Raising a lower bound with cutting planes, one fixed square at a time: one C=Se bond of selenoformaldehyde with the three bonds at C each 24° out of plane

Selenoformaldehyde (CH₂Se, SMILES C=[Se]), with the three bonds at C each 24° out of plane. Bond lengths in Å: C–Se 1.74. We keep 4 electrons in 4 localized RHF/def2-SVP orbitals, and freeze the other 38. Filled in the mean field: 1 = σ(C–Se), 2 = π(C–Se). Empty: 3 = π*(C–Se), 4 = σ*(C–Se).

Let a_p and b_p remove an up and a down electron from orbital p, and E_pq = a_p†a_q + b_p†b_q. Then H = Σ h_pq E_pq + ½ Σ (pq|rs) (E_pq E_rs − δ_qr E_ps) is defined by these rounded integrals, with h_pq = h_qp and (pq|rs) = (qp|rs) = (rs|pq). Any others are set to zero. That can drop small repulsion integrals. With that and the rounding, this H is only a model of the active space. Energies are in millihartree.
h11 = −2249, h22 = −1598, h33 = −1414, h44 = −1277, h12 = −5, h13 = 26, h14 = −133, h23 = −123, h24 = −33, h34 = −16
(11|11) = 642, (11|22) = 428, (11|33) = 419, (11|44) = 519, (22|22) = 385, (22|33) = 387, (22|44) = 387, (33|33) = 412, (33|44) = 399, (44|44) = 474
(12|12) = 48, (13|13) = 18, (14|14) = 114, (23|23) = 125, (24|24) = 22, (34|34) = 29
(11|12) = 2, (11|13) = −14, (11|14) = 70, (11|23) = 49, (11|24) = 18, (11|34) = −3, (22|12) = 2, (22|13) = 6, (22|14) = 31, (22|23) = 35, (22|24) = 13, (22|34) = −3, (33|12) = 10, (33|13) = 5, (33|14) = 45, (33|23) = 51, (33|24) = 5, (33|34) = −2, (44|12) = 2, (44|13) = −10, (44|14) = 56, (44|23) = 36, (44|24) = 9, (44|34) = −3
(12|13) = 10, (12|14) = 16, (12|23) = 24, (12|24) = −2, (12|34) = 28, (13|14) = 3, (13|23) = 9, (13|24) = 16, (13|34) = 7, (14|23) = 87, (14|34) = −13, (23|24) = −3, (23|34) = −11, (24|34) = 2

E₀ is the lowest energy of this finite-basis H for 4 electrons with total spin 0. ⟨H⟩ is linear in the moments γ_pq = ⟨E_pq⟩ and Γ(pq|rs) = ⟨E_pq E_rs⟩ − δ_qr γ_ps, the spin-free one- and two-electron reduced density matrices (RDMs). As H is real, we can take the state to be real, with γ_pq = γ_qp and Γ(pq|rs) = Γ(rs|pq) = Γ(qp|sr). Minimizing ⟨H⟩ over all values of the moments that meet a chosen set of necessary conditions is a semidefinite program, and gives a lower bound (the variational 2-RDM method, or bootstrap).

Our operators are the excitations E_pq, the triplet excitations M_pq = √6 b_p†a_q, the singlet pairs S_pq = b_q a_p + b_p a_q, the triplet pairs T_pq = √6 a_q a_p, the hole pairs S† and T†, and c_p = √2 a_p and c†. The square roots only clear fractions. Averaging a state over all directions of its spin leaves γ and Γ unchanged, so we always do so, for trial states too. Then γ and Γ determine the averages of our operators' products, through ⟨a_p†a_q⟩ = γ_pq/2, ⟨a_p†b_r†b_s a_q⟩ = [2Γ(pq|rs) + Γ(ps|rq)]/6 and ⟨a_p†a_r†a_s a_q⟩ = [Γ(pq|rs) − Γ(ps|rq)]/6, and the same with a and b exchanged.

The N-representability conditions that we impose are:
- Sum rules, two for the number of electrons and one for the total spin: Σ γ_pp = 4, Σ_r Γ(pq|rr) = 3γ_pq and Σ_r Γ(pr|rq) = 0.
- The square O†O has ⟨O†O⟩ ≥ 0 for every real combination O of the operators in a chosen basis, so that their moment matrix ⟨A†B⟩ is positive semidefinite. It has a block for each type of operator, and the constant 1 counts as type E. Complete blocks give the P (S, T), Q (S†, T†) and G (E, M) conditions.

For a cubic operator O, the three-body terms cancel in the anticommutator {O†, O} = O†O + OO†, which we take as its square. So ⟨{O†, O}⟩ ≥ 0 is one more condition on the same moments (Erdahl). Cubic operators in the basis get blocks of their own, with entries ⟨{A†, B}⟩. The blocks Ec and Ma hold the products E_pq c_r (spin 1/2) and M_pq a_r (spin 3/2), and if complete they give the T2 condition. Sc and Ta hold S_pq c_r (spin 1/2) and T_pq a_r (spin 3/2), and give T1. Not all are independent, as S_pq c_r + S_qr c_p + S_rp c_q = 0.

This H is small enough to diagonalize, so we do that first. To make a trial state, we take the main kets of the exact lowest state, and optimize and round their amplitudes. This trial state, which we don't normalize, gives an upper bound. In its kets, pq creates the singlet pair a_p†b_q† + a_q†b_p†, and pp creates a_p†b_p†.
ψ = 1000|11 22⟩ − 249|11 33⟩ − 62|22 44⟩ − 33|14 23⟩ + 27|12 34⟩ + 24|33 44⟩ − 18|11 44⟩ − 18|13 22⟩ + 16|12 33⟩ + 14|11 23⟩ − 12|11 24⟩ − 8|22 33⟩ − 7|11 34⟩ − 6|14 22⟩ + 5|24 33⟩ + 4|13 44⟩ − 3|22 34⟩
Its energy is U ≈ −5105.867, and its correlation energy, counted from its first ket, is 55. The orbitals hold 1.98, 1.87, 0.13 and 0.02 electrons. By the gap we mean U minus the lower bound, and by a gain or loss a rise or fall of the lower bound. We also use E₀ to judge our progress and decide when to stop.

We start with every linear and quadratic operator in the basis. The bound is then −5107.518.

Instead of enlarging the basis, we now add cutting planes: single conditions ⟨{O†, O}⟩ ≥ 0, in which O has up to 6 terms with fixed coefficients. The most violated cut on a few operators is the lowest eigenvector of their moment matrix at the minimizer. We also try 1 − θ times that matrix plus θ times the trial state's, which favours an O that nearly annihilates ψ. The eigenvectors are scaled and rounded to integers.

If the square averages to −v at the minimizer and to s in ψ, then moving the minimizer a fraction v/(v + s) of the way to ψ satisfies the cut. So its gain has the ceiling gap × v/(v + s). At each step we search the cubic operators for small sets that give a violated cut, and shortlist up to ten by cheap estimates that use ψ. We make their cuts for θ = 0, 0.5, 0.8 and 0.95, and discard any that the minimizer satisfies. We try the rest by solving again, and keep the best. Those that we show or work through are picked afterwards: the winner, and a random sample that favours cuts from the same set. Choices are made before rounding, and ties or very near ties are broken arbitrarily. Gains, losses and computed bounds follow from the rounded gaps, so a very small gain or loss shows as zero. Moments, matrix entries, weights and other diagnostics are each rounded from unrounded values, so they can disagree in the last digits, or show as zero when small. Numbers are computed in floating point unless they are called proved. Proved bounds are rounded outwards, and the windows between them come from the printed numbers, as do percentages. By the minimizer we mean the optimal moments, taken near their analytic centre if they aren't unique.

The dual solution is a certificate: it writes ⟨H⟩ as the bound plus nonnegative terms, such as weighted squares. A term's slack is its value in ψ, so the slacks add up to the gap and show where the bound, or ψ, falls short. In a tight certificate, an operator's square can therefore have a large weight only if the operator nearly annihilates ψ. A certificate's split into squares isn't unique, so squares that we quote in different places can come from different splits.

Step 1. The gap is 1.651. We try 29 cuts, and show 5.
Terms with most slack, taking at most one from each block: the square of E23 + 0.83 E14 + 0.33 E32 + 0.21 E12 + … with weight 143 has 0.61.
The minimizer has γ33 = 0.135 (0.128 in ψ) and Γ(24|42) = −0.0191 (−0.0169 in ψ; coefficient 22 in ⟨H⟩, counting every term with this moment). For A = S24c3 and B = S12c4,
⟨{A†, A}⟩ = 4 − 2γ22 − 2γ33 − 2γ44 + Γ(22|33) + 2Γ(22|44) + 2Γ(24|42) + Γ(33|44) = −0.00393
⟨{A†, B}⟩ = γ13 − Γ(12|23) − Γ(13|22) + Γ(14|43) = 0.0078, ⟨{B†, B}⟩ = 4 − 2γ11 − 2γ22 − 2γ44 + 2Γ(11|22) + Γ(11|44) + 2Γ(12|21) + Γ(22|44) = 0.031
In ψ, these entries are 0.00186; 0.0049, 0.03.
θ | O | ⟨{O†, O}⟩ | in ψ | ceiling | gain
0 | 4A − B | −0.094 | 0.021 | 1.35 | 0.143
0.8 | 5A − B | −0.15 | 0.028 | 1.39 | 0.155
0.8 | M21a2 − M21a4 − M41a4 | −0.026 | 0.0039 | 1.44 | 0.110
0.95 | 20 M21a3 − 19 M33a4 + 9 M22a4 + 8 M32a3 − 4 M31a2 + 2 M32a4 | −10 | 0.6 | 1.56 | 0.363
0.8 | 5 S24c3 + S14c2 | −0.13 | 0.026 | 1.38 | 0.142
We keep the square of 20 M21a3 − 19 M33a4 + 9 M22a4 + 8 M32a3 − 4 M31a2 + 2 M32a4. To see why M21a3 and M31a2 go together, note that M21a3|11 33⟩ = −M31a2|11 22⟩. These kets have amplitudes −249 and 1000 in ψ, so they cancel in M21a3 − 0.25 M31a2. Its square averages to 0.018 in ψ, against 0.37 for M21a3 alone.

Step 2. The gap is 1.288. We try 22 cuts, and show 6.
Slack in each block or other part of the certificate, leaving out any that rounds to zero: E 0.92, M 0.05, S 0.10, S† 0.06, T 0.06, T† 0.06, cuts 0.04.
The minimizer has Γ(11|33) = 0.261 (0.242 in ψ). For A = M12a3 and B = M11a4,
⟨{A†, A}⟩ = 3γ11 − 2Γ(11|22) − 2Γ(11|33) − Γ(12|21) − Γ(13|31) + Γ(22|33) − Γ(23|32) = 0.00027
⟨{A†, B}⟩ = Γ(12|43) − Γ(13|42) = −0.00511, ⟨{B†, B}⟩ = 3γ11 − 3Γ(11|11) − Γ(11|44) − 2Γ(14|41) = 0.0109
In ψ, these entries are 0.0034; −0.00583, 0.0114.
θ | O | ⟨{O†, O}⟩ | in ψ | ceiling | gain
0 | 2A + B | −0.0085 | 0.0017 | 1.07 | 0.095
0.95 | 20 M12a3 + 13 M11a4 | −0.71 | 0.26 | 0.94 | 0.082
0.5 | 3 M41a4 − 2 M21a2 + M43a4 | −0.068 | 0.012 | 1.09 | 0.109
0.8 | 8 S24c3 − 7 S34c2 − 5 S13c2 − 5 S33c1 + 3 S14c2 − S22c1 | −1.1 | 0.04 | 1.24 | 0.140
0.8 | 5 S24c3 − 2 S13c4 + S14c2 | −0.12 | 0.016 | 1.14 | 0.134
0 | 40 S24c3 − S44c3 | −4.1 | 3.1 | 0.73 | 0.038
We keep the square of 8 S24c3 − 7 S34c2 − 5 S13c2 − 5 S33c1 + 3 S14c2 − S22c1. Note that S33c1|11 33⟩ = S22c1|11 22⟩. These kets have amplitudes −249 and 1000 in ψ, so they cancel in S33c1 + 0.25 S22c1. Its square averages to 0.026 in ψ, against 0.49 for S33c1 alone.

Step 3. The gap is 1.148. We try 24 cuts, and show 7.
The minimizer has γ33 = 0.136 (0.128 in ψ). For A = S22c3, B = S14c2, C = S11c3 and D = S33c1,
⟨{A†, A}⟩ = 8 − 8γ22 − 4γ33 + 4Γ(22|22) + 4Γ(22|33) = 0.00376
⟨{A†, B}⟩ = −2Γ(12|43) − 2Γ(13|42) = 0.01005, ⟨{B†, B}⟩ = 4 − 2γ11 − 2γ22 − 2γ44 + Γ(11|22) + 2Γ(11|44) + 2Γ(14|41) + Γ(22|44) = 0.033
⟨{A†, C}⟩ = 4Γ(12|12) = 0.0096, ⟨{B†, C}⟩ = 2Γ(14|32) = 0.1112, ⟨{C†, C}⟩ = 8 − 8γ11 − 4γ33 + 4Γ(11|11) + 4Γ(11|33) = 0.525
⟨{A†, D}⟩ = −4Γ(12|32) = 0.0413, ⟨{B†, D}⟩ = −2Γ(23|43) = −0.014, ⟨{C†, D}⟩ = 4γ13 − 4Γ(11|13) − 4Γ(13|33) = 0.003, ⟨{D†, D}⟩ = 8 − 4γ11 − 8γ33 + 4Γ(11|33) + 4Γ(33|33) = 0.53
In ψ, these entries are 0.00582; 0.0085, 0.0331; 0.02334, 0.1067, 0.49; 0.03536, −0.01257, 0.0018, 0.49.
θ | O | ⟨{O†, O}⟩ | in ψ | ceiling | gain
0 | 9A − 6B + C − D | −0.62 | 0.074 | 1.03 | 0.076
0.5 | 10A − 6B + C − D | −0.73 | 0.058 | 1.06 | 0.087
0.8 | 13A − 7B + C − D | −1.1 | 0.05 | 1.10 | 0.089
0.95 | 33A − 16B − 3D + 2C | −6.6 | 0.23 | 1.11 | 0.089
0 | 12 M31a4 − 9 M33a4 − 7 M11a2 + 6 M21a3 − M31a2 | −1.6 | 0.05 | 1.11 | 0.056
0.8 | 11 M12a3 − 5 M22a4 − M21a3 | −0.56 | 0.17 | 0.88 | 0.063
0 | 5 S11c4 − 4 S23c1 + 4 S33c2 − 2 S14c3 + S22c4 | −0.42 | 0.046 | 1.03 | 0.064
We keep the square of 13 S22c3 − 7 S14c2 + S11c3 − S33c1. Since S14c2 takes an electron from the nearly empty σ*(C–Se), and its adjoint puts an electron into the nearly full σ(C–Se), both nearly annihilate ψ, and its square averages to only 0.033 there.

Step 4. The gap is 1.059. We try 21 cuts, and show 9.
Terms with most slack: the square of E14 + 0.56 E23 + 0.26 E12 + 0.23 E32 + … with weight 258 has 0.39.
The minimizer has γ33 = 0.136 (0.128 in ψ) and Γ(13|22) = −0.078 (−0.067 in ψ; coefficient 12 in ⟨H⟩). For A = S24c3, B = S12c4 and C = S22c4,
⟨{A†, A}⟩ = 4 − 2γ22 − 2γ33 − 2γ44 + Γ(22|33) + 2Γ(22|44) + 2Γ(24|42) + Γ(33|44) = −0.0022
⟨{A†, B}⟩ = γ13 − Γ(12|23) − Γ(13|22) + Γ(14|43) = 0.0043, ⟨{B†, B}⟩ = 4 − 2γ11 − 2γ22 − 2γ44 + 2Γ(11|22) + Γ(11|44) + 2Γ(12|21) + Γ(22|44) = 0.028
⟨{A†, C}⟩ = 2γ23 − 2Γ(22|23) + 2Γ(24|43) = −0.0225, ⟨{B†, C}⟩ = −4γ12 + 4Γ(12|22) + 2Γ(12|44) = 0.033, ⟨{C†, C}⟩ = 8 − 8γ22 − 4γ44 + 4Γ(22|22) + 4Γ(22|44) = 0.53
In ψ, these entries are 0.001856; 0.00487, 0.0303; −0.01254, 0.0305, 0.4885.
θ | O | ⟨{O†, O}⟩ | in ψ | ceiling | gain
0 | 14A − 3B + C | −0.84 | 0.18 | 0.87 | 0.119
0.5 | 16A − 3B + C | −1.1 | 0.18 | 0.91 | 0.129
0.8 | 19A − 4B + C | −1.6 | 0.18 | 0.95 | 0.152
0.95 | 23A − 5B + C | −2.3 | 0.23 | 0.96 | 0.160
0.95 | 17 M41a4 − 15 M21a2 + 5 M11a3 − 3 M22a4 − 2 M21a3 | −3.6 | 0.22 | 1.00 | 0.161
0.5 | 8 M21a2 − 7 M41a4 + 4 M22a3 + M21a3 | −0.81 | 0.13 | 0.91 | 0.128
0 | 9 S24c3 − 5 S22c3 − 5 S44c1 + S33c1 | −0.64 | 0.17 | 0.84 | 0.089
0.95 | 17 S24c3 − 9 S44c1 + S33c1 | −1.2 | 0.25 | 0.88 | 0.144
0 | 40 S24c3 − S44c3 | −4.0 | 3.1 | 0.60 | 0.032
We keep the square of 17 M41a4 − 15 M21a2 + 5 M11a3 − 3 M22a4 − 2 M21a3.

Step 5. The gap is 0.898. We try 25 cuts, and show 5.
The minimizer has Γ(11|22) = 3.702 (3.718 in ψ) and Γ(13|31) = −0.132 (−0.125 in ψ; coefficient 18 in ⟨H⟩). For A = S13c2 and B = S11c2,
⟨{A†, A}⟩ = 4 − 2γ11 − 2γ22 − 2γ33 + Γ(11|22) + 2Γ(11|33) + 2Γ(13|31) + Γ(22|33) = 0.0019
⟨{A†, B}⟩ = −4γ13 + 4Γ(11|13) + 2Γ(13|22) = −0.168, ⟨{B†, B}⟩ = 8 − 8γ11 − 4γ22 + 4Γ(11|11) + 4Γ(11|22) = 7.39
In ψ, these entries are 0.0035; −0.135, 7.42.
θ | O | ⟨{O†, O}⟩ | in ψ | ceiling | gain
0 | 38A + B | −2.6 | 2.2 | 0.49 | 0.025
0.5 | 40A + B | −3.0 | 2.2 | 0.52 | 0.028
0 | 7 M32a3 + 6 M11a2 + 5 M33a4 − 2 M21a3 | −0.48 | 0.15 | 0.68 | 0.058
0.95 | 10 S13c4 + S22c4 − S23c1 | −0.18 | 0.025 | 0.79 | 0.030
0.95 | 20 S44c1 + 17 S22c3 − 13 S33c1 + 12 S23c4 − 6 S14c3 − 2 S22c1 | −4.7 | 0.19 | 0.86 | 0.083
We keep the square of 20 S44c1 + 17 S22c3 − 13 S33c1 + 12 S23c4 − 6 S14c3 − 2 S22c1. Since S14c3 takes an electron from the nearly empty σ*(C–Se), and its adjoint puts an electron into the nearly full σ(C–Se), both nearly annihilate ψ, and its square averages to only 0.033 there.

Step 6. The gap is 0.815. We try 28 cuts, and show 5.
The minimizer has γ33 = 0.132 (0.128 in ψ) and γ24 = −0.038 (−0.022 in ψ; coefficient −66 in ⟨H⟩). For A = S24c3 and B = S44c3,
⟨{A†, A}⟩ = 4 − 2γ22 − 2γ33 − 2γ44 + Γ(22|33) + 2Γ(22|44) + 2Γ(24|42) + Γ(33|44) = 0.0019
⟨{A†, B}⟩ = −4γ24 + 2Γ(24|33) + 4Γ(24|44) = 0.157, ⟨{B†, B}⟩ = 8 − 4γ33 − 8γ44 + 4Γ(33|44) + 4Γ(44|44) = 7.39
In ψ, these entries are 0.00186; 0.091, 7.42.
θ | O | ⟨{O†, O}⟩ | in ψ | ceiling | gain
0 | 40A − B | −2.1 | 3.1 | 0.33 | 0.009
0.95 | 13 M32a3 + 10 M11a2 − 3 M22a3 − 3 M43a4 − 2 M21a3 − M12a3 | −0.80 | 0.041 | 0.78 | 0.024
0.5 | 6 M32a3 + 4 M11a2 − 2 M22a3 − 2 M43a4 − M21a3 | −0.17 | 0.027 | 0.70 | 0.028
0.95 | 40 M31a4 + 36 M11a4 + 34 M32a3 − 31 M33a4 − 2 M12a4 − M13a4 | −17 | 1.0 | 0.77 | 0.040
0.95 | 40 M21a4 − 37 M21a2 + 28 M41a4 − M31a2 | −12 | 1.5 | 0.72 | 0.017
We keep the square of 40 M31a4 + 36 M11a4 + 34 M32a3 − 31 M33a4 − 2 M12a4 − M13a4.

Step 7. The gap is 0.775. We try 32 cuts, and show 8.
The minimizer has γ44 = 0.0207 (0.0194 in ψ) and γ33 = 0.1307 (0.1282 in ψ). For A = S24c3, B = S44c1 and C = S34c2,
⟨{A†, A}⟩ = 4 − 2γ22 − 2γ33 − 2γ44 + Γ(22|33) + 2Γ(22|44) + 2Γ(24|42) + Γ(33|44) = 0.00213
⟨{A†, B}⟩ = 2Γ(13|42) = 0.00291, ⟨{B†, B}⟩ = 8 − 4γ11 − 8γ44 + 4Γ(11|44) + 4Γ(44|44) = 0.0074
⟨{A†, C}⟩ = −2 + γ22 + γ33 + γ44 − Γ(22|44) + Γ(23|32) − Γ(24|42) − Γ(33|44) − Γ(34|43) = 0.0018, ⟨{B†, C}⟩ = 2Γ(12|43) = −0.01117, ⟨{C†, C}⟩ = 4 − 2γ22 − 2γ33 − 2γ44 + Γ(22|33) + Γ(22|44) + 2Γ(33|44) + 2Γ(34|43) = 0.0276
In ψ, these entries are 0.00186; 0.00159, 0.0073; 0.00146, −0.01008, 0.0291.
θ | O | ⟨{O†, O}⟩ | in ψ | ceiling | gain
0 | 2A − 2B − C | −0.0094 | 0.0069 | 0.45 | 0.015
0.5 | 3A − 2B − C | −0.014 | 0.0069 | 0.52 | 0.014
0.95 | 7A − 5B − 2C | −0.078 | 0.036 | 0.53 | 0.014
0 | 7 M21a2 + 6 M22a3 − 5 M41a4 − 3 M11a3 − M12a4 + M21a3 | −0.35 | 0.15 | 0.54 | 0.024
0.95 | 5 M12a3 + 5 M21a2 − 5 M21a4 − 4 M41a4 − 2 M22a4 | −0.25 | 0.052 | 0.64 | 0.013
0.8 | 25 M22a3 + 22 M21a2 − 17 M41a4 + 3 M21a3 − 2 M12a4 | −3.3 | 0.41 | 0.69 | 0.043
0.95 | 10 M21a2 − 10 M41a4 + 7 M22a3 + M21a3 | −0.30 | 0.13 | 0.54 | 0.022
0.95 | 14 S11c4 − 14 S24c3 − 6 S14c3 − 5 S23c1 + 4 S12c4 + S44c2 | −1.1 | 0.12 | 0.70 | 0.020
We keep the square of 25 M22a3 + 22 M21a2 − 17 M41a4 + 3 M21a3 − 2 M12a4.

Step 8. The gap is 0.732. We try 24 cuts, and show 9.
Slack by part: E 0.42, M 0.02, S 0.07, S† 0.12, T 0.01, T† 0.01, cuts 0.08.
The minimizer has Γ(11|34) = 0.014 (0.009 in ψ; coefficient −6 in ⟨H⟩) and γ23 = 0.029 (0.021 in ψ; coefficient −246 in ⟨H⟩). For A = S24c1, B = S23c1, C = S22c4, D = S12c4, F = S33c1 and G = S33c4,
⟨{A†, A}⟩ = 4 − 2γ11 − 2γ22 − 2γ44 + Γ(11|22) + Γ(11|44) + 2Γ(22|44) + 2Γ(24|42) = 0.00288
⟨{A†, B}⟩ = −2γ34 + Γ(11|34) + 2Γ(22|34) + 2Γ(23|42) = −0.00432, ⟨{B†, B}⟩ = 4 − 2γ11 − 2γ22 − 2γ33 + Γ(11|22) + Γ(11|33) + 2Γ(22|33) + 2Γ(23|32) = 0.0346
⟨{A†, C}⟩ = 2γ12 − 2Γ(12|22) + 2Γ(14|42) = −0.01432, ⟨{B†, C}⟩ = 2Γ(14|32) = 0.1117, ⟨{C†, C}⟩ = 8 − 8γ22 − 4γ44 + 4Γ(22|22) + 4Γ(22|44) = 0.5004
⟨{A†, D}⟩ = −2 + γ11 + γ22 + γ44 − Γ(11|22) − Γ(12|21) + Γ(14|41) − Γ(22|44) − Γ(24|42) = 0.0027, ⟨{B†, D}⟩ = γ34 + Γ(13|41) − Γ(22|34) − Γ(23|42) = 0.0041, ⟨{C†, D}⟩ = −4γ12 + 4Γ(12|22) + 2Γ(12|44) = 0.0331, ⟨{D†, D}⟩ = 4 − 2γ11 − 2γ22 − 2γ44 + 2Γ(11|22) + Γ(11|44) + 2Γ(12|21) + Γ(22|44) = 0.028
⟨{A†, F}⟩ = 4Γ(23|43) = 0.0369, ⟨{B†, F}⟩ = −4γ23 + 2Γ(11|23) + 4Γ(23|33) = −0.0384, ⟨{C†, F}⟩ = 0, ⟨{D†, F}⟩ = −2Γ(23|43) = −0.0185, ⟨{F†, F}⟩ = 8 − 4γ11 − 8γ33 + 4Γ(11|33) + 4Γ(33|33) = 0.501
⟨{A†, G}⟩ = −2Γ(13|23) = 0.0607, ⟨{B†, G}⟩ = 2Γ(14|23) = −0.3684, ⟨{C†, G}⟩ = 4Γ(23|23) = −1.872, ⟨{D†, G}⟩ = 4Γ(13|23) = −0.121, ⟨{F†, G}⟩ = −4γ14 + 4Γ(14|33) = 0.056, ⟨{G†, G}⟩ = 8 − 8γ33 − 4γ44 + 4Γ(33|33) + 4Γ(33|44) = 7.41
In ψ, these entries are 0.001926; −0.00398, 0.0346; −0.01414, 0.1067, 0.48855; 0.00043, 0.00376, 0.03054, 0.0303; 0.02515, −0.0268, 0, −0.0126, 0.490; 0.05916, −0.3523, −1.8559, −0.1183, 0.0423, 7.415.
θ | O | ⟨{O†, O}⟩ | in ψ | ceiling | gain
0 | 22A − 17B + 12C − 7D − 3F + 2G | −2.7 | 0.75 | 0.57 | 0.015
0.5 | 24A − 16B + 12C − 5D − 3F + 2G | −2.6 | 0.35 | 0.65 | 0.015
0.8 | 30A − 15B + 12C − 5D − 3F + 2G | −2.9 | 0.15 | 0.70 | 0.013
0.95 | 40A − 13B + 10C − 5D − 3F + 2G | −1.2 | 1.9 | 0.283 | 0.002
0 | 21 M22a3 + 15 M22a4 + 13 M21a3 + 9 M43a4 + 4 M32a4 − 2 M31a2 | −2.6 | 1.1 | 0.51 | 0.018
0.95 | 40 M22a3 + 31 M43a4 + 4 M22a4 + 4 M32a4 + 3 M21a3 | −3.0 | 0.26 | 0.67 | 0.010
0 | 7 M22a3 + 4 M43a4 − 3 M33a4 + M21a3 + M32a4 | −0.16 | 0.092 | 0.46 | 0.017
0 | 15 S33c2 + 14 S12c3 + 11 S22c4 − 11 S24c3 + 2 S33c4 | −1.7 | 0.44 | 0.58 | 0.011
0.5 | 25 S24c1 − 22 S24c3 − 20 S23c1 + 16 S22c4 − 4 S33c1 + 3 S33c4 | −4.8 | 0.91 | 0.62 | 0.021
We keep the square of 25 S24c1 − 22 S24c3 − 20 S23c1 + 16 S22c4 − 4 S33c1 + 3 S33c4. Note that (S22c4)†|11 33⟩ = (S33c4)†|11 22⟩. These kets have amplitudes −249 and 1000 in ψ, so they cancel in the adjoint of S22c4 + 0.25 S33c4. Its square averages to 0.024 in ψ, against 0.49 for S22c4 alone.

Step 9. The gap is 0.711. We try 25 cuts, and show 8.
The minimizer has γ24 = −0.038 (−0.022 in ψ; coefficient −66 in ⟨H⟩). For A = S24c1, B = S44c1, C = S13c2, D = S34c1 and F = S23c1,
⟨{A†, A}⟩ = 4 − 2γ11 − 2γ22 − 2γ44 + Γ(11|22) + Γ(11|44) + 2Γ(22|44) + 2Γ(24|42) = 0.0033
⟨{A†, B}⟩ = −4γ24 + 2Γ(11|24) + 4Γ(24|44) = 0.0049, ⟨{B†, B}⟩ = 8 − 4γ11 − 8γ44 + 4Γ(11|44) + 4Γ(44|44) = 0.0062
⟨{A†, C}⟩ = γ34 − Γ(11|34) − Γ(13|41) − Γ(22|34) − Γ(23|42) = 0.0012, ⟨{B†, C}⟩ = −2Γ(24|34) = 0.0004, ⟨{C†, C}⟩ = 4 − 2γ11 − 2γ22 − 2γ33 + Γ(11|22) + 2Γ(11|33) + 2Γ(13|31) + Γ(22|33) = 0.0035
⟨{A†, D}⟩ = −2γ23 + Γ(11|23) + 2Γ(23|44) + 2Γ(24|43) = 0.0034, ⟨{B†, D}⟩ = −4γ34 + 2Γ(11|34) + 4Γ(34|44) = −0.0039, ⟨{C†, D}⟩ = γ24 + Γ(12|41) − Γ(23|34) − Γ(24|33) = −0.0068, ⟨{D†, D}⟩ = 4 − 2γ11 − 2γ33 − 2γ44 + Γ(11|33) + Γ(11|44) + 2Γ(33|44) + 2Γ(34|43) = 0.027
⟨{A†, F}⟩ = −2γ34 + Γ(11|34) + 2Γ(22|34) + 2Γ(23|42) = −0.0065, ⟨{B†, F}⟩ = 4Γ(24|34) = −0.0009, ⟨{C†, F}⟩ = −2 + γ11 + γ22 + γ33 − Γ(11|33) + Γ(12|21) − Γ(13|31) − Γ(22|33) − Γ(23|32) = −0.005, ⟨{D†, F}⟩ = −2γ24 + Γ(11|24) + 2Γ(23|34) + 2Γ(24|33) = 0.005, ⟨{F†, F}⟩ = 4 − 2γ11 − 2γ22 − 2γ33 + Γ(11|22) + Γ(11|33) + 2Γ(22|33) + 2Γ(23|32) = 0.035
In ψ, these entries are 0.00193; 0.00239, 0.0073; 0.00022, 0.00117, 0.0035; 0.00088, −0.0048, −0.0070, 0.0292; −0.0040, −0.0023, −0.0036, 0.0066, 0.035.
θ | O | ⟨{O†, O}⟩ | in ψ | ceiling | gain
0 | 6A − 4B − 2C − 2D + F | −0.15 | 0.055 | 0.52 | 0.011
0.5 | 7A − 4B − 3C − 2D + F | −0.19 | 0.052 | 0.56 | 0.012
0.8 | 8A − 4B − 2C − 2D + F | −0.20 | 0.046 | 0.58 | 0.011
0.95 | 10A − 4B − 2C − 2D + F | −0.22 | 0.053 | 0.57 | 0.009
0 | 11 M12a3 + 4 M11a2 + 4 M21a3 − M31a2 | −0.18 | 0.065 | 0.52 | 0.012
0.8 | 36 M12a3 + 25 M11a2 + 19 M32a3 + 10 M21a3 − 7 M43a4 − 3 M31a2 | −6.7 | 0.34 | 0.68 | 0.015
0.8 | 10 S24c1 − 8 S44c1 − 5 S13c2 − 4 S14c2 − 3 S34c1 + S11c3 | −0.55 | 0.070 | 0.63 | 0.011
0 | 34 S24c1 − 31 S44c1 − 26 S13c2 + 12 S14c3 − 10 S12c4 + S44c3 | −8.4 | 1.9 | 0.58 | 0.015
We keep the square of 34 S24c1 − 31 S44c1 − 26 S13c2 + 12 S14c3 − 10 S12c4 + S44c3. Note that (S44c1)†|13 22⟩ = −(S44c3)†|11 22⟩. These kets have amplitudes −18 and 1000 in ψ, so they cancel in the adjoint of S44c1 − 0.018 S44c3. Its square averages to 0.0049 in ψ, against 0.0073 for S44c1 alone.

Step 10. The gap is 0.696. We try 26 cuts, and show 8.
The minimizer has Γ(11|33) = 0.246 (0.242 in ψ). For A = M12a3, B = M11a4 and C = M21a3,
⟨{A†, A}⟩ = 3γ11 − 2Γ(11|22) − 2Γ(11|33) − Γ(12|21) − Γ(13|31) + Γ(22|33) − Γ(23|32) = 0.00268
⟨{A†, B}⟩ = Γ(12|43) − Γ(13|42) = −0.00602, ⟨{B†, B}⟩ = 3γ11 − 3Γ(11|11) − Γ(11|44) − 2Γ(14|41) = 0.00957
⟨{A†, C}⟩ = −3Γ(12|12) = −0.0154, ⟨{B†, C}⟩ = −2Γ(12|34) − Γ(14|32) = 0.044, ⟨{C†, C}⟩ = 3γ22 − 2Γ(11|22) + Γ(11|33) − Γ(12|21) − Γ(13|31) − 2Γ(22|33) − Γ(23|32) = 0.38
In ψ, these entries are 0.003417; −0.005835, 0.011414; −0.0175, 0.04693, 0.3664.
θ | O | ⟨{O†, O}⟩ | in ψ | ceiling | gain
0 | 16A + 12B − C | −0.43 | 0.078 | 0.59 | 0.013
0.5 | 18A + 13B − C | −0.54 | 0.082 | 0.60 | 0.014
0.8 | 20A + 14B − C | −0.66 | 0.089 | 0.61 | 0.014
0.95 | 22A + 15B − C | −0.79 | 0.10 | 0.62 | 0.014
0.95 | 5 M21a3 + 4 M22a4 − 4 M42a3 + 2 M11a2 − 2 M11a4 − M31a2 | −0.15 | 0.042 | 0.54 | 0.018
0.5 | 28 M31a4 − 17 M12a3 − 15 M11a4 + 3 M21a3 − 2 M32a4 + 2 M41a3 | −2.5 | 0.31 | 0.62 | 0.025
0 | 6 M12a3 + 4 M11a4 − M33a4 | −0.051 | 0.018 | 0.51 | 0.013
0.8 | 16 S22c4 + 11 S33c2 + 10 S12c3 − 9 S23c1 − 9 S44c1 + 3 S33c4 | −2.0 | 0.29 | 0.61 | 0.014
We keep the square of 28 M31a4 − 17 M12a3 − 15 M11a4 + 3 M21a3 − 2 M32a4 + 2 M41a3.

Step 11. The gap is 0.671. We try 22 cuts, and show 8.
Terms with most slack: the square of E14 + 0.38 E23 + 0.19 E32 + 0.19 + … with weight 355 has 0.31; the square of S12† + 0.09 S34† + 0.05 S14† + … with weight 151 has 0.08.
The minimizer has Γ(11|23) = 0.048 (0.041 in ψ; coefficient 98 in ⟨H⟩). For A = M21a4, B = M31a4, C = M11a2, D = M43a4 and F = M32a4,
⟨{A†, A}⟩ = 3γ22 − 2Γ(11|22) + Γ(11|44) − Γ(12|21) − Γ(14|41) − 2Γ(22|44) − Γ(24|42) = 0.00303
⟨{A†, B}⟩ = 3γ23 − 2Γ(11|23) − Γ(12|31) − 2Γ(23|44) − Γ(24|43) = 0.0004, ⟨{B†, B}⟩ = 3γ33 − 2Γ(11|33) + Γ(11|44) − Γ(13|31) − Γ(14|41) − 2Γ(33|44) − Γ(34|43) = 0.0037
⟨{A†, C}⟩ = −3Γ(12|42) = 0.0037, ⟨{B†, C}⟩ = −Γ(12|43) − 2Γ(13|42) = 0.0034, ⟨{C†, C}⟩ = 3γ11 − 3Γ(11|11) − Γ(11|22) − 2Γ(12|21) = 0.017
⟨{A†, D}⟩ = −Γ(12|43) − 2Γ(13|42) = 0.00336, ⟨{B†, D}⟩ = −3Γ(13|43) = −0.0004, ⟨{C†, D}⟩ = 0, ⟨{D†, D}⟩ = 3γ44 − Γ(33|44) − 2Γ(34|43) − 3Γ(44|44) = 0.0171
⟨{A†, F}⟩ = −3Γ(12|32) = 0.0243, ⟨{B†, F}⟩ = −2Γ(12|33) + Γ(12|44) − Γ(13|32) − Γ(14|42) = 0.0223, ⟨{C†, F}⟩ = Γ(11|34) + 2Γ(13|41) = 0.003, ⟨{D†, F}⟩ = −3Γ(23|43) = −0.0217, ⟨{F†, F}⟩ = 3γ33 − 2Γ(22|33) + Γ(22|44) − Γ(23|32) − Γ(24|42) − 2Γ(33|44) − Γ(34|43) = 0.378
In ψ, these entries are 0.00437; 0.00122, 0.0045; 0.00123, 0.00346, 0.0142; 0.00346, −0.00133, 0, 0.0132; 0.0265, 0.0224, 0.0035, −0.0189, 0.368.
θ | O | ⟨{O†, O}⟩ | in ψ | ceiling | gain
0 | 9A + 5B − 3C − 3D − F | −0.19 | 0.080 | 0.47 | 0.013
0.5 | 8A + 4B − 3D − 2C − F | −0.13 | 0.042 | 0.51 | 0.014
0.8 | 17A + 6B − 6D − 3C − 2F | −0.46 | 0.14 | 0.51 | 0.014
0.95 | 18A − 7D + 5B − 3C − 2F | −0.44 | 0.14 | 0.51 | 0.013
0 | 8 M21a4 + 6 M31a4 − 3 M11a2 + 2 M11a4 − 2 M43a4 − M32a4 | −0.21 | 0.037 | 0.57 | 0.017
0.8 | 19 M42a4 − 11 M21a4 + 5 M41a3 + 4 M11a2 − M13a4 | −1.2 | 0.09 | 0.62 | 0.008
0 | 20 M42a4 − 16 M21a4 + 5 M41a3 − M13a4 | −1.5 | 0.44 | 0.52 | 0.009
0.95 | 21 S22c3 − 14 S13c4 − 5 S14c2 + 3 S12c3 − 2 S33c1 − S33c2 | −1.1 | 0.20 | 0.57 | 0.009
We keep the square of 8 M21a4 + 6 M31a4 − 3 M11a2 + 2 M11a4 − 2 M43a4 − M32a4.

Steps 12 to 14, showing only what we keep:
step | gap | θ | O | ⟨{O†, O}⟩ | in ψ | ceiling | gain
12 | 0.654 | 0.8 | 11 M42a3 − 9 M11a4 + 7 M33a4 + 6 M42a4 − 6 M43a4 + 2 M41a3 | −0.68 | 0.042 | 0.62 | 0.009
13 | 0.645 | 0.95 | 32 M31a3 + 32 M32a4 − 12 M12a3 − 7 M42a4 − 6 M23a4 − 3 M21a3 | −5.6 | 0.24 | 0.62 | 0.016
14 | 0.629 | 0.5 | 7 S44c1 − 6 S33c2 − 2 S12c4 − S23c1 − S33c1 | −0.12 | 0.035 | 0.49 | 0.008

With 14 cuts, the bound is −5106.488 and the gap is 0.621. We stop here, because our limited search finds no candidate that gains much, though a wider one might. These are the cuts' weights in the final certificate, and what each is now worth:
step | gain when added | weight now | loss if removed now
1 | 0.363 | 0.040 | 0.082
2 | 0.140 | 0.081 | 0.024
3 | 0.089 | 0.18 | 0.127
4 | 0.161 | 0.038 | 0.033
5 | 0.083 | 0.036 | 0.126
6 | 0.040 | 0.0041 | 0.056
7 | 0.043 | 0.022 | 0.043
8 | 0.021 | 0.0087 | 0.028
9 | 0.015 | 0.0029 | 0.023
10 | 0.025 | 0.016 | 0.029
11 | 0.017 | 0.13 | 0.022
12 | 0.009 | 0.045 | 0.026
13 | 0.016 | 0.0082 | 0.024
14 | 0.008 | 0.11 | 0.008
Putting the cuts' terms into the basis instead (41 more operators), so that the solver can choose the coefficients, leaves a gap of 0.373.

For comparison, we can always take the most violated cut that we find, with θ = 0. To offset the factors √6, we divide the violations in blocks Ma and Ta by 1.5 before comparing them. That gives these cuts and gaps: 8 S22c3 − 8 S23c4 + 7 S24c3 + 5 S33c1 + S22c1 → 1.528; 21 S23c1 − 19 S11c4 − 16 S13c2 − 4 S22c4 + 2 S33c1 − S11c2 → 1.173; 8 E24c2 − 7 E42c3 + 4 E22c4 − 3 E44c4 − E21c3 → 1.148; 6 S24c3 − 5 S11c4 − 3 S23c4 + 2 S23c1 + S33c1 → 1.117; 36 S24c3 + 24 S24c1 − 11 S12c4 − S33c4 → 1.054; 11 S33c1 − 10 S23c4 + 7 S34c2 + 3 S14c3 + 2 S22c1 + S22c4 → 1.011; 15 S13c4 − 11 S11c4 + 5 S22c4 − 4 S34c1 + S33c4 → 0.958; 7 S13c2 + 7 S34c2 − 6 S24c3 + 5 S33c1 − 3 S14c2 + S22c1 → 0.899; 10 S13c4 − 8 S12c3 − 8 S24c3 − 5 S22c4 − S11c3 − S33c4 → 0.869; 11 S33c2 − 10 S22c3 − 6 S13c4 − 3 S12c4 + S33c1 − S44c2 → 0.846. After as many cuts, the search above had 0.671.

Completing every cubic block would leave a gap of 0.030.

The sum-of-squares certificate for the conditions that we chose, rounded to rational numbers and verified in exact arithmetic, proves E₀ ≥ −5106.489.

With the trial state, we have proved −5106.489 ≤ E₀ ≤ −5105.867, a window of 0.622, or 1.1% of ψ's correlation energy. Our earlier diagonalization gave E₀ ≈ −5105.897, so the lower bound is off by 0.592 and the upper by 0.030.